Bounding an observable with 2-RDM conditions: 7 electrons in 6 orbitals of Co(CO)O

Co(CO)O, linear at the metal. It lies along z. Bond lengths in Å: Co–O4 1.60. We keep 7 electrons in 6 localized ROHF/def2-SVP orbitals of the doublet, and freeze the other 42. Filled in the mean field: 1 = σ(Co–O4), 2 = px(O4), 3 = py(O4). Half filled: 4 = dx²−y²(Co). Empty: 5 = s(Co), 6 = σ*(Co–O4).

H = Σ h_pq E_pq + ½ Σ (pq|rs)(E_pq E_rs − δ_qr E_ps), where E_pq = a_p†a_q + b_p†b_q, and a and b annihilate up and down electrons. Our bounds are for this finite model, defined by these rounded integrals, with h_pq = h_qp, (pq|rs) = (qp|rs) = (rs|pq) and all others zero. All energies are in millihartree.
h11 = −4091, h22 = −3528, h33 = −3528, h44 = −2845, h55 = −2113, h66 = −2747, h15 = −39, h16 = 350, h56 = 475
(11|11) = 747, (11|22) = 586, (11|33) = 586, (11|44) = 466, (11|55) = 331, (11|66) = 532, (22|22) = 632, (22|33) = 573, (22|44) = 316, (22|55) = 280, (22|66) = 387, (33|33) = 632, (33|44) = 316, (33|55) = 280, (33|66) = 387, (44|44) = 971, (44|55) = 429, (44|66) = 707, (55|55) = 312, (55|66) = 380, (66|66) = 657
(12|12) = 43, (13|13) = 43, (14|14) = 6, (15|15) = 15, (16|16) = 142, (23|23) = 30, (24|24) = 1, (25|25) = 12, (26|26) = 11, (34|34) = 1, (35|35) = 12, (36|36) = 11, (45|45) = 12, (46|46) = 29, (56|56) = 58
(11|15) = 7, (11|16) = −91, (11|56) = −77, (22|14) = 1, (22|15) = 26, (22|16) = −118, (22|45) = 2, (22|46) = −1, (22|56) = −32, (33|14) = −1, (33|15) = 26, (33|16) = −118, (33|45) = −2, (33|46) = 1, (33|56) = −32, (44|15) = −61, (44|16) = 186, (44|56) = −173, (55|15) = −14, (55|16) = 50, (55|56) = −55, (66|15) = −47, (66|16) = 105, (66|56) = −149
(12|24) = 2, (12|25) = 6, (12|26) = −17, (13|34) = −2, (13|35) = 6, (13|36) = −17, (14|45) = −4, (14|46) = 13, (15|16) = −34, (15|56) = 20, (16|56) = −55, (24|25) = 2, (25|26) = 2, (34|35) = −2, (35|36) = 2, (45|46) = −12

We want two-sided bounds on A = E51, the one-electron density matrix element between σ(Co–O4) and s(Co), in the lowest doublet. Which conditions matter for it? The variational 2-RDM (two-electron reduced density matrix) lower bound, or bootstrap, is a semidefinite program. Its unknowns are the one- and two-body moments (expectation values), and it minimizes ⟨H⟩ under conditions that the true state meets. The moments that it finds, the minimizer, need not be those of any state. They can be taken real, and averaged over spin rotations and the changes of orbitals' signs that leave H unchanged. For an open shell, averaging over rotations makes the program smaller but the bound weaker. We start with the sum rules ⟨N⟩ = 7, ⟨E_pq N⟩ = 7⟨E_pq⟩ and ⟨S²⟩ = ¾, and with ⟨O†O⟩ ≥ 0 for every O that removes two electrons (the P condition), adds two (Q) or moves one (G). To bound A, we minimize ⟨A⟩ or ⟨−A⟩ instead, with the ceiling ⟨H⟩ ≤ −14210.33, which is just above the energy of CI in the configurations 222100, 022102, 122110, 122101, 022111, 220120, 202120 and 022120. We build several such CI states with the help of the exact eigenvector, and pick one with a small error. At each step we try further conditions, going on to larger ones, up to a limit, if none gains much. We shortlist them by their results, and from that list keep the cheapest that narrows the range at least half as much as the best. Tables also give the gain in the energy bound.

For orbital 1, say, α1 = a1†a1, β1 = b1†b1, α1′ = 1 − α1, n1 = E11, m1 = 2 − n1, q1 = n1 − 1, S1 is its spin, and s1 projects on single occupation. A configuration lists the number of electrons in each orbital. We compare with a trial state, here the lowest doublet eigenvector, at −14210.484. Its main configurations, with their weights rounded down, are 222100 97.8%, 022102 0.97%, 122110 0.41%, 122101 0.41%, 022111 0.27%, 220120 0.03%. Numbers are computed in floating point unless they are called proved. Proved bounds are rounded outwards. Unproved energies and gains can be off by 1 in their last digit, as we round them so that they add up. Working uses the printed numbers, an expectation value given without working uses the unrounded moments, and a 0 may be a small number rounded.

The trial state has ⟨A⟩ = −0.0746. Adding λA to H, made Hermitian, would change its energy by λ⟨A⟩ − ½χλ² to second order, with χ = 2.57 per hartree. So actual states with a small extra energy g can shift ⟨A⟩ by about √(2χg). P, Q and G bound the energy by −14214.322, which is g = 3.992 below the ceiling, and that suggests a range of ±0.1432. Diagonalizing H + λA for all λ shows that actual doublet states within that g shift it by −0.1403 and +0.1453 at most.

Step 1. The range is −0.2092 to 0.0746, a width of 0.2838. We always look at the end that is further from the trial state's value. Here that is the upper end, the minimizer of ⟨−A⟩. We show a few of the moments, rounded, in units of 10⁻⁴. We mostly pick ones that differ a lot from the trial state's, or that A or a test below depends on.
moment | meaning | trial state | minimizer
n5 | electrons in s(Co) | 89 | 536
m1n5 | holes in σ(Co–O4) times electrons in s(Co) | 108 | 302
m1q4 | holes in σ(Co–O4) times excess electrons in dx²−y²(Co) | 0 | −223
S2·S4 | spin correlation of px(O4) and dx²−y²(Co) | 0 | −175
E51 | an electron from σ(Co–O4) to s(Co) | −746 | 746
E65 | an electron from s(Co) to σ*(Co–O4) | −124 | −258
E61E15 | electrons from σ(Co–O4) to σ*(Co–O4) and from s(Co) to σ(Co–O4) | −139 | −36
Against the trial state, the minimizer changes the terms of H that move no electrons by +10.65. Among the others, it saves most on moving an electron from s(Co) to σ*(Co–O4) (−6.37), then an electron from σ(Co–O4) to σ*(Co–O4) (−3.18).

In the first two steps we search separately for broken equations ⟨[H, E_pq]⟩ = 0, and may reserve a numbered test for one of them, even if other kinds of test promise more. To find the other numbered tests, we scan thousands of simple inequalities at the minimizer, and pick a few that it breaks, favouring short ones with a large estimated gain.

(1) An eigenstate's energy doesn't change to first order when s(Co) is rotated into σ(Co–O4), so ⟨[H, E15]⟩ = 0. We write out the commutator's largest terms, with the moments as plain numbers, and add the others last.
⟨[H, E15]⟩ = ⟨−393 E51 + 55 E61² − 161 E51E61 + 186 E65q4 + 131 E65m1 − 2 + 39 n6 + …⟩ = −393(0.0746) + 55(−0.2066) − 161(0.0572) + 186(0.013) + 131(−0.0159) − 2 + 39(0.0413) + (−2.57) ≈ −52.51, which is impossible.

(2) An orbital that is empty or doubly occupied acts as a spin ½ (Anderson's pseudospin), which adding a pair flips. W = ¼[(n1 − 1)(n4 − 1) − (E14² + E41²)] is a product of the pseudospins of σ(Co–O4) and dx²−y²(Co). It is ¼ or −¾ if neither is singly occupied, and otherwise 0. So W ≤ ¼(1 − s4).
⟨¼(1 − s4) − W⟩ = ⟨¼ − ¼ q4 − ¼ s4 + ¼ m1q4 + ½ E41²⟩ = 2500 − ¼(−87) − ¼(9886) + ¼(−223) + ½(−16) = −13.5, which is impossible. The trial state gives 0.

(3) X = α5 + α6 − α1′ takes integer values, so X(X − 1) ≥ 0.
⟨½X(X − 1)⟩ = ⟨α1′ − α1′α5 − α1′α6 + α5α6⟩ = 184 − 87 − 151 + 42 = −12, which is impossible. The trial state gives 9.4.

Erdahl's T1 condition is ⟨O†O + OO†⟩ ≥ 0 for any sum O of products of three annihilators. The three-body terms cancel. T2 is like T1, but for products of a creator followed by two annihilators. T2′ extends T2 by letting each of its two squares add its own single annihilators, on any of the same orbitals, to O. Braces limit O to some orbitals. Three sets in braces give the orbitals for each of O's three factors. Doublet or quartet limits O to that spin. We can ask that a few orbitals have a positive reduced density matrix, with only the electron numbers and spins that the other orbitals can complete. Its higher moments are new unknowns, shared with any other condition on those orbitals. The Brillouin conditions are ⟨[H, E_pq]⟩ = 0, which holds in any eigenstate.
A condition's cost is its number of Lagrange multipliers: one for an equation or inequality, and r(r + 1)/2 for each spin block with r rows, which makes 2034 for P, Q and G.
To search for good orbitals for a type of condition, we estimate the gains of many choices for the end that we look at, solve with up to three of the most promising, and list the best for that end. Other candidates may just take the orbitals of a numbered test. In all we solve with 15 conditions, and list 9.
condition | cost | energy gain | least ⟨A⟩ | greatest ⟨A⟩ | width
(3) alone | 1 | 0.075 | −0.2074 | 0.0728 | 0.2802
(1) alone | 1 | 0.000 | −0.1177 | −0.0078 | 0.1099
(2) alone | 1 | 0.020 | −0.2080 | 0.0744 | 0.2824
Brillouin conditions | 15 | 0.000 | −0.1152 | −0.0083 | 0.1069
density matrix of {1,4} | 15 | 0.101 | −0.2066 | 0.0744 | 0.2810
T1 on {1,5,6} | 37 | 0.672 | −0.1963 | 0.0624 | 0.2587
density matrix of {1,5,6} | 104 | 1.880 | −0.1767 | 0.0346 | 0.2113
T2′ on {1,4}†{1}{5,6} | 146 | 0.134 | −0.2092 | 0.0743 | 0.2835
quartet T2 on {1,4,6}†{1,5,6}{4,5,6} | 171 | 0.931 | −0.1912 | 0.0585 | 0.2497
The Brillouin conditions close 0% of the energy gap, but 62% of the range. We keep (1) alone.

Step 2. We look at the upper end, the minimizer of ⟨−A⟩.
moment | meaning | trial state | minimizer
n5 | electrons in s(Co) | 89 | 1742
m2n5 | holes in px(O4) times electrons in s(Co) | 15 | 967
E51 | an electron from σ(Co–O4) to s(Co) | −746 | −78
E65 | an electron from s(Co) to σ*(Co–O4) | −124 | −821
E65q4 | an electron from s(Co) to σ*(Co–O4), times excess electrons in dx²−y²(Co) | 0 | 304

(4) This tests the amplitude for moving an electron from s(Co) to σ*(Co–O4) with the T1 operators u = a4b4a5 and v = a4b4a6, writing (u,v) for ⟨u†v + vu†⟩.
(u,u) = ⟨α4β4α5 + α4′β4′α5′⟩ = ⟨1 − α4 − β4 − α5 + α4β4 + α4α5 + β4α5⟩ = 10000 − 4920 − 4920 − 871 + 44 + 453 + 231 = 17
(v,v) = ⟨α4β4α6 + α4′β4′α6′⟩ = ⟨1 − α4 − β4 − α6 + α4β4 + α4α6 + β4α6⟩ = 10000 − 4920 − 4920 − 369 + 44 + 109 + 84 = 28
(u,v) = ⟨−a6†a5 + a6†a5α4 + a6†a5β4⟩ = −(−410) + (−164) + (−94) = 152
For O = u − v, (O,O) = 17 + 28 − 2(152) = −259, which is impossible. The trial state gives 0.1.

(5) X = α1′ + α2′ + β2′ + α3′ + β3′ − β5 takes integer values, so X(X − 1) ≥ 0.
⟨½X(X − 1)⟩ = ⟨β5 + α1′α2′ + α1′β2′ + α1′α3′ + α1′β3′ − α1′β5 + α2′β2′ + α2′α3′ + β2′α3′ + α2′β3′ + β2′β3′ − α2′β5 − β2′β5 + α3′β3′ − α3′β5 − β3′β5⟩ = 871 + 8 + 17 + 8 + 17 − 75 + 10 + 0 + 0 + 0 + 0 − 234 − 249 + 10 − 234 − 249 = −100, which is impossible. The trial state gives 18.1.

We solve with 8 conditions, and list 6.
condition | cost | energy gain | least ⟨A⟩ | greatest ⟨A⟩ | width
(4) alone | 1 | 0.314 | −0.1142 | −0.0128 | 0.1014
(5) alone | 1 | 0.000 | −0.1177 | −0.0104 | 0.1073
Brillouin conditions | 15 | 0.000 | −0.1152 | −0.0083 | 0.1069
T1 on {1,5,6} | 37 | 0.672 | −0.1136 | −0.0166 | 0.0970
T2 on {5,6}†{1,6}{5,6} | 126 | 0.001 | −0.1176 | −0.0124 | 0.1052
T1 on {1,4,5,6} | 220 | 1.401 | −0.1056 | −0.0234 | 0.0822
The Brillouin conditions close 0% of the energy gap, and 3% of the range. We keep T1 on {1,4,5,6}.

Step 3. We look at the upper end, the minimizer of ⟨−A⟩.
moment | meaning | trial state | minimizer
n5 | electrons in s(Co) | 89 | 1162
S2·S4 | spin correlation of px(O4) and dx²−y²(Co) | 0 | −374
S4·S5 | spin correlation of dx²−y²(Co) and s(Co) | 12 | 174
E51 | an electron from σ(Co–O4) to s(Co) | −746 | −234
E65 | an electron from s(Co) to σ*(Co–O4) | −124 | −556

(6) While s(Co) holds one electron, the other orbitals have spin 0 or 1, to make ½ in all. Then S5·S = ½(S² + S5² − (S − S5)²) is ¾ or −¼. So S5·S ≤ ¾ s5.
⟨S5·S⟩ = ⟨¾ s5 + S1·S5 + S2·S5 + S3·S5 + S4·S5 + S5·S6⟩ = ¾(988) + (−8) + 3 + 3 + 174 + (−55) = 858
⟨¾ s5 − S5·S⟩ = ¾(988) − 858 = −117, which is impossible. The trial state gives 29.3.

(7) This tests the amplitude for moving an electron from s(Co) to σ*(Co–O4) with the T2 operators u = b6†a5a6, v = b1†a1a5 and w = b5†a5a6.
(u,u) = ⟨α5α6β6′ + α5′α6′β6⟩ = ⟨β6 + α5α6 − α5β6 − α6β6⟩ = 292 + 56 − 92 − 133 = 123
(v,v) = ⟨α1β1′α5 + α1′β1α5′⟩ = ⟨α1′ − α1′β1′ − α1′α5 + β1′α5⟩ = 158 − 103 − 67 + 61 = 49
(w,w) = ⟨α5β5′α6 + α5′β5α6′⟩ = ⟨β5 − α5β5 + α5α6 − β5α6⟩ = 581 − 87 + 56 − 92 = 458
(u,v) = ⟨a1†b6†b1a6⟩ = 27
(u,w) = ⟨b6†b5 − b6†b5α5 − b6†b5α6⟩ = −278 − (−8) − (−29) = −241
(v,w) = ⟨a6†b1†b5a1⟩ = 5
For O = 2u − v + w, (O,O) = 4(123) + 49 + 458 − 4(27) + 4(−241) − 2(5) = −83, which is impossible. The trial state gives 39.

We solve with 12 conditions, and list 8.
condition | cost | energy gain | least ⟨A⟩ | greatest ⟨A⟩ | width
(7) with any coefficients | 6 | 0.007 | −0.1056 | −0.0239 | 0.0817
(6) for every choice of orbitals | 6 | 0.016 | −0.1056 | −0.0240 | 0.0816
Brillouin conditions | 15 | 0.000 | −0.1036 | −0.0244 | 0.0792
T1 on {1}{2,3}{5,6} | 46 | 0.022 | −0.1056 | −0.0238 | 0.0818
density matrix of {1,5,6} | 104 | 1.027 | −0.1000 | −0.0349 | 0.0651
doublet T1 on {4}{2,3}{1,4,5,6} | 105 | 0.064 | −0.1053 | −0.0240 | 0.0813
T1 on {2,3,4,5} | 220 | 0.024 | −0.1054 | −0.0236 | 0.0818
density matrices of {1,4,6}, {1,5,6} and {2,5,6} | 312 | 1.591 | −0.0937 | −0.0412 | 0.0525
We keep the density matrix of {1,5,6}.

Step 4. We look at the upper end, the minimizer of ⟨−A⟩.
moment | meaning | trial state | minimizer
n5 | electrons in s(Co) | 89 | 874
S1·S4 | spin correlation of σ(Co–O4) and dx²−y²(Co) | −47 | −118
S4·S5 | spin correlation of dx²−y²(Co) and s(Co) | 12 | 146
E51 | an electron from σ(Co–O4) to s(Co) | −746 | −349
E65 | an electron from s(Co) to σ*(Co–O4) | −124 | −450

(8) Let T = S5 + S6, the spin of s(Co) and σ*(Co–O4), and R = S − T. They must couple to spin ½, so T·S = ½(S² + T² − R²) is 0 if T² = 0, and otherwise has these ranges: T² = ¾, −¼ to ¾; T² = 2, −½ to 1. So T² − T·S ≥ 0.
⟨T·R⟩ = ⟨S1·S5 + S2·S5 + S3·S5 + S4·S5 + S1·S6 + S2·S6 + S3·S6 + S4·S6⟩ = −9 + 28 + 28 + 146 + (−38) + (−40) + (−40) + 17 = 92
With T·S = T² + T·R, ⟨T² − T·S⟩ = ⟨−T·R⟩ = −92, which is impossible. The trial state gives 15.3.

(9) The spin of σ(Co–O4) can't pair fully with dx²−y²(Co) and σ*(Co–O4) at once. They have spin j ≤ 1, and its product with a spin ½ is at least −(j + 1)/2. So S1·(S4 + S6) ≥ −s1.
⟨s1 + S1·S4 + S1·S6⟩ = 93 + (−118) + (−38) = −63, which is impossible. The trial state gives 22.7.

The stability condition is ⟨[O†, [H, O]]⟩ ≥ 0 for every combination O of the E_pq, which keeps N and S and so can't lower the energy.
We solve with 17 conditions, and list 10. From a long list like this one we also drop some at random, but never the best of all for that end.
condition | cost | energy gain | least ⟨A⟩ | greatest ⟨A⟩ | width
(9) alone | 1 | 0.080 | −0.1000 | −0.0362 | 0.0638
(8) alone | 1 | 0.023 | −0.1000 | −0.0353 | 0.0647
(8) for every choice of orbitals | 15 | 0.023 | −0.1000 | −0.0353 | 0.0647
Brillouin conditions | 15 | 0.000 | −0.0981 | −0.0359 | 0.0622
T2′ on {1,4} | 81 | 0.078 | −0.0999 | −0.0357 | 0.0642
density matrix of {1,4,6} | 104 | 0.551 | −0.0939 | −0.0411 | 0.0528
quartet T2 on {1,4,5,6} | 300 | 0.365 | −0.0958 | −0.0403 | 0.0555
stability condition | 666 | 0.000 | −0.1000 | −0.0349 | 0.0651
density matrix of {1,4,5,6} | 846 | 1.341 | −0.0855 | −0.0640 | 0.0215
T2 on {1,4,5,6}†{1,6}{1,4,5,6} | 1386 | 0.579 | −0.0963 | −0.0483 | 0.0480
We keep the density matrix of {1,4,5,6}.

For comparison, we add whole conditions to P, Q and G in place of ours.
condition | cost | energy gap | width | width with the Brillouin conditions too
all of T1 | 2695 | 2.248 | 0.2188 | 0.0753
all of T2′ | 30201 | 0.049 | 0.0647 | 0.0184

For the member of the multiplet with Sz = S, which S₊ annihilates, instead of the average over rotations, P, Q and G alone would cost 5772 and leave an energy gap of 2.003.

For the conditions that we kept, the Lagrange multipliers write A and −A as constants plus terms with nonnegative expectation values (sum-of-squares certificates, too long to print). Rounding them and the trial state, checking in exact arithmetic and rounding the result outwards proves −0.0855 ≤ ⟨A⟩ ≤ −0.0640.